Bottom of the lowest band, from local energies, in a tetragonal lattice with space group P4̄2₁m

A particle in the infinite continuum has H = −∇² + V, where

V = −1.5 C₁ + 0.6 C₂ − C₃
C₁ = cos z
C₂ = cos x sin z − cos y sin z
C₃ = sin x sin y sin z

The coordinates are the phases bᵢ·r of the cell's reciprocal basis, so ∇² = ∂x² + ∂y² + 0.75∂z², with energies in units of ħ²b₁²/2m. Reciprocal vectors G = (h, j, l) have integer entries, and |G|² = h² + j² + 0.75l². Bound the least energy E₀, which is measured from V's mean.

Bounds are rounded outwards (lower ones down, upper ones up). Percentages come from the printed numbers.

Term by term V ≥ −(1.5×1 + 0.6×2 + 1×1) = −3.7, and subdividing the cell proves V ≥ v = −2.03. To improve on E₀ ≥ −2.03, write H = (∇ + ∇S)†·(∇ + ∇S) + ε, with S real and periodic. Here ε = V + ∇²S − |∇S|² is the local energy of exp(−S). The first term is nonnegative and annihilates exp(−S), so min ε ≤ E₀ ≤ max ε (Barta).

Build S from C₁, C₂ and C₃. Each symmetrized wave C below has −∇²C = tC, so its coefficient in ∇Cᵢ·∇Cⱼ is that in CᵢCⱼ times (tᵢ + tⱼ − t)/2.

wave | t | size at most
C₁ | 0.75 | 1
C₂ | 1.75 | 2
C₃ | 2.75 | 1
C₄ = cos x cos y | 2 | 1
C₅ = cos 2z | 3 | 1
C₆ = cos 2x + cos 2y | 4 | 2
C₇ = cos x sin 2z − cos y sin 2z | 4 | 2
C₈ = sin 2x sin y − sin x sin 2y | 5 | 2
C₉ = cos x cos y cos 2z | 5 | 1
C₁₀ = sin x sin y sin 2z | 5 | 1
C₁₁ = cos 2x cos 2z + cos 2y cos 2z | 7 | 2
C₁₂ = cos 2x cos 2y | 8 | 1
C₁₃ = sin 2x sin y cos 2z − sin x sin 2y cos 2z | 8 | 2
C₁₄ = cos 2x cos 2y cos 2z | 11 | 1

C₁² = 1/2 + (1/2) C₅, so |∇C₁|² = 3/8 − (3/8) C₅
C₁C₂ = (1/2) C₇, so ∇C₁·∇C₂ = −(3/8) C₇
C₁C₃ = (1/2) C₁₀, so ∇C₁·∇C₃ = −(3/8) C₁₀
C₂² = 1/2 − C₄ − (1/2) C₅ + (1/4) C₆ + C₉ − (1/4) C₁₁, so |∇C₂|² = 7/8 − (3/4) C₄ − (1/8) C₅ − (1/16) C₆ − (3/4) C₉ + (7/16) C₁₁
C₂C₃ = (1/4) C₈ − (1/4) C₁₃, so ∇C₂·∇C₃ = −(1/16) C₈ + (7/16) C₁₃
C₃² = 1/8 − (1/8) C₅ − (1/8) C₆ + (1/8) C₁₁ + (1/8) C₁₂ − (1/8) C₁₄, so |∇C₃|² = 11/32 − (5/32) C₅ − (3/32) C₆ − (3/32) C₁₁ − (5/32) C₁₂ + (11/32) C₁₄

For S = s₁C₁ + s₂C₂ + s₃C₃, ε has mean −0.375 s₁² − 0.875 s₂² − 0.34375 s₃², and its terms include C₁ times −1.5 − 0.75 s₁, C₂ times 0.6 − 1.75 s₂ and C₃ times −1 − 2.75 s₃.

The coefficients −2, 12/35 and −4/11 would make ∇²S cancel V. Tuned for a term-by-term estimate, S = 0.34 C₂ − 0.36 C₃ gives
ε = −0.1457 − 1.5 C₁ + 0.005 C₂ − 0.01 C₃ + 0.0867 C₄ + 0.0347 C₅ + 0.019375 C₆ − 0.0153 C₈ + 0.0867 C₉ − 0.038425 C₁₁ + 0.02025 C₁₂ + 0.1071 C₁₃ − 0.04455 C₁₄.
The waves add up to at most 2.1533 in size, so E₀ ≥ −2.299, which is no better than v.

Tuned for the true minimum, S = −0.84 C₁ + 0.22 C₂ − 0.26 C₃ gives
ε = −0.3301875 − 0.87 C₁ + 0.215 C₂ − 0.285 C₃ + 0.0363 C₄ + 0.2812125 C₅ + 0.0093625 C₆ − 0.1386 C₇ − 0.00715 C₈ + 0.0363 C₉ + 0.1638 C₁₀ − 0.0148375 C₁₁ + 0.0105625 C₁₂ + 0.05005 C₁₃ − 0.0232375 C₁₄.
At (0, π, 0), ε ≈ −1.015, and subdivision proves −1.042 ≤ ε ≤ 0.98 everywhere.

Since min ε is concave in S, it can be maximized numerically, and then proved by subdivision. The listed waves join S in order of their terms' sizes in the last ε above. The shortfall is measured from the upper end of −0.8813 ≤ E₀ ≤ −0.8812, which Ritz's method and a Schur complement give in 631 fully symmetric functions (the ground state is positive, so it has that symmetry).

waves in S | rounded coefficients of C₁, C₂, C₃ | E₀ ≥ | relative shortfall | time
C₁, C₂ and C₃ | −0.83, 0.22, −0.26 | −1.034 | 17% | 0.2 s
+ C₅, C₇ | −1.00, 0.24, −0.27 | −0.999 | 13% | 0.5 s
+ C₄, C₁₀, C₁₃ | −1.1, 0.28, −0.31 | −0.937 | 6.3% | 0.4 s
+ C₆, C₈, C₉, C₁₁, C₁₂, C₁₄ | −1.1, 0.26, −0.31 | −0.915 | 3.8% | 0.5 s
+ 14 more from the previous row's ε | −1.2, 0.28, −0.32 | −0.895 | 1.6% | 1.0 s

The dual of the first row minimizes the energy over densities subject only to the uncertainty relation ⟨−∇²⟩ ≥ (9/64) ⟨C₁⟩²/⟨3/8 − (3/8) C₅⟩ and those for other mixtures of C₁, C₂ and C₃. These means are uncertified:

mean of | relaxed density | ground state
C₁ | 0.70 | 0.71
C₂ | −0.39 | −0.18
C₃ | 0.061 | 0.052
−∇² | 0.32 | 0.35

Second-order perturbation theory gives −1.5²×(1/2)/0.75 − 0.6²×(1/2)/1.75 − 1²×(1/8)/2.75 ≈ −1.648, which is provably too low, by about 87% of |E₀|.